The ground-state spin of Mn₆ as a 6-site fragment of the triangular lattice

Sites 1, 4, 5, 6 are Mn²⁺ (s = 5/2); sites 2, 3 are Mn³⁺ (s = 2). H = Σ J Sᵢ·Sⱼ over 7 bonds (model values, cm⁻¹):
J = 6 on 2–3, 4–5, 4–6, 5–6
J = 4 on 1–2, 3–4, 3–5
Without diagonalizing, which total spin from 0 to 14 has the least energy E(S)? M is the total Sᶻ.

Bounds are rounded outwards (lower ones down, upper ones up) unless marked “about”. Differences and the percentage come from the printed bounds.

Lieb–Mattis fails on the loop 3–4–5–3, with its 3 antiferromagnetic bonds. A best collinear state turns 2, 4, 5 down and frustrates 4–5, for an energy −196.5 + 2×37.5 = −121.5 and |M| = 0.

S(A) sums the spins on the sites A, and a ⊗ b → c gives the sizes of two spins and of their sum. In a coupled state Sᵢ acts as gᵢS(A) (projection theorem), with g = 1 at first. Joining A to B adds the energy K times the product S(A)·S(B), where K = Σ J gᵢgⱼ over the bonds between them:
  Align S(1,3) to 9/2: g = 4/9 for s = 2 and 5/9 for s = 5/2.
  S₄ with S₅, 5/2 ⊗ 5/2 → 4: product (20 − 8.75 − 8.75)/2 = 1.25, K = 6, energy 7.5; g scales by 1/2 and 1/2.
  S(1,3) with S₂, 9/2 ⊗ 2 → 5/2: product (8.75 − 24.75 − 6)/2 = −11, K = 4×(5/9) + 6×(4/9) = 44/9, energy −484/9; g scales by (24.75 − 11)/8.75 = 11/7 and −4/7.
  S(1,2,3) with S₆, 5/2 ⊗ 5/2 → 5: product (30 − 8.75 − 8.75)/2 = 6.25, K = 0, energy 0; g scales by 1/2 and 1/2.
  S(1,2,3,6) with S(4,5), 5 ⊗ 4 → 1: product (2 − 30 − 20)/2 = −24, K = 2×4×(22/63)×(1/2) + 2×6×(1/2)×(1/2) = 277/63, energy −2216/21.
So min E ≤ 7.5 − 484/9 − 2216/21 < −151.80, with S = 1. A matrix-product state certifies E(1) ≤ −154.66. Any sector with a lower bound above that is out.

Split H − 14M into solvable pieces, whose minima add up to a lower bound. M′ is a piece's own M:
  0.8 S₁·S₂ − 2.8M′ is least at 5/2 ⊗ 2 → 5/2: 0.8×(−3) − 2.8×(5/2) = −9.4
  3.2 S₂·S(1,3) − 11.2M′ is least at 2 ⊗ 9/2 → 5/2: 3.2×(−11) − 11.2×(5/2) = −63.2
  2.8 S₃·S(2,4,5) is least at 2 ⊗ 7 → 5: 2.8×(−16) = −44.8
  0.2 S₄·S(3,6) − 0.6M′ is least at 5/2 ⊗ 9/2 → 2: 0.2×(−13.75) − 0.6×2 = −3.95; likewise S₅·S(3,6)
  0.3 S(3,4,5)² − 0.6M′ is least at spin 0: 0.3×0 − 0.6×0 = 0
  2.7 S(4,5,6)² − 11.8M′ is least at spin 3/2: 2.7×3.75 − 11.8×(3/2) = −7.575
  0.4 S(3,6)·S(4,5) − M′ is least at 9/2 ⊗ 5 → 3/2: 0.4×(−25.5) − 1×(3/2) = −11.7
Bonds in several pieces get their full J: 3.2 + 0.8 = 4 on 1–2; 3.2 + 2.8 = 6 on 2–3; 2.8 + 0.6 + 0.4 + 0.2 = 4 on 3–4; 5.4 + 0.6 = 6 on 4–5; 5.4 + 0.4 + 0.2 = 6 on 4–6 (and bonds equivalent by symmetry). The pieces' fields total 11.2 + 2.8 = 14 on 1, 2; 11.2 + 1 + 3×0.6 = 14 on 3; 11.8 + 1 + 2×0.6 = 14 on 4, 5, 6. Subtract the squares' s(s+1) terms, 77.925. The sum is −9.4 − 63.2 − 44.8 − 2×3.95 − 7.575 − 11.7 − 77.925 = −222.5, so at M = S, E(S) ≥ −222.5 + 14S. That reaches −154.66 at S ≈ 4.85, and excludes S ≥ 5.

A moment bound minimizes ⟨H⟩ requiring only ⟨O†O⟩ ≥ 0 for spin polynomials O of a given degree (at degree 3, scalars and vectors on connected sites), and that S² acts as S(S+1) in the moments used. Optimality adds two facts about a sector's lowest state: ⟨[H, Sᵢ·Sⱼ×Sₖ]⟩ = 0, and ⟨[O, [H, O]]⟩ ≥ 0 for O = Σ c Sᵢ·Sⱼ. Certified bounds on E(S) (costs are for S = 1), with a dash where one wasn't run:
S | multiplets | degree 1 (11 moments, <0.1 s) ≥ | degree 2 (87, <0.1 s) ≥ | + optimality (87, <0.1 s) ≥ | + degree 3 (226, 0.2 s) ≥ | trial ≤
0 | 90 | −175.45 | −149.71 | −149.67 | −149.63 | −149.62
1 | 255 | −180.70 | −154.91 | −154.81 | −154.68 | −154.66
2 | 381 | −176.93 | −152.72 | −152.63 | −152.45 | −152.42
3 | 454 | −168.59 | −144.45 | – | – | –
4 | 470 | −157.41 | −132.78 | – | – | –
5 | 435 | −143.34 | −117.99 | – | – | –
The spins not listed are already excluded.

Degree 1 removes none; degree 2 removes S = 0, 2, 3 and 4. E(1) is enclosed to 0.02 cm⁻¹ (0.013% of 154.66). So the ground state has S = 1, and not the collinear 0. The lowest level of another spin lies between −152.45 + 154.66 = 2.21 and −152.42 + 154.68 = 2.26 cm⁻¹ higher. In H − hM, no higher spin crosses before h = 2.21 cm⁻¹, about 2.4 T at g = 2 (0.9337 cm⁻¹ per tesla).

Uncertified mean ⟨Sᶻᵢ⟩ at M = S = 1 in the last relaxation (trial state in brackets): 1.67 (1.67) on {1}, −0.97 (−0.97) on {2}, 0.93 (0.93) on {3}, −0.82 (−0.82) on {4,5}, 1.01 (1.01) on {6}.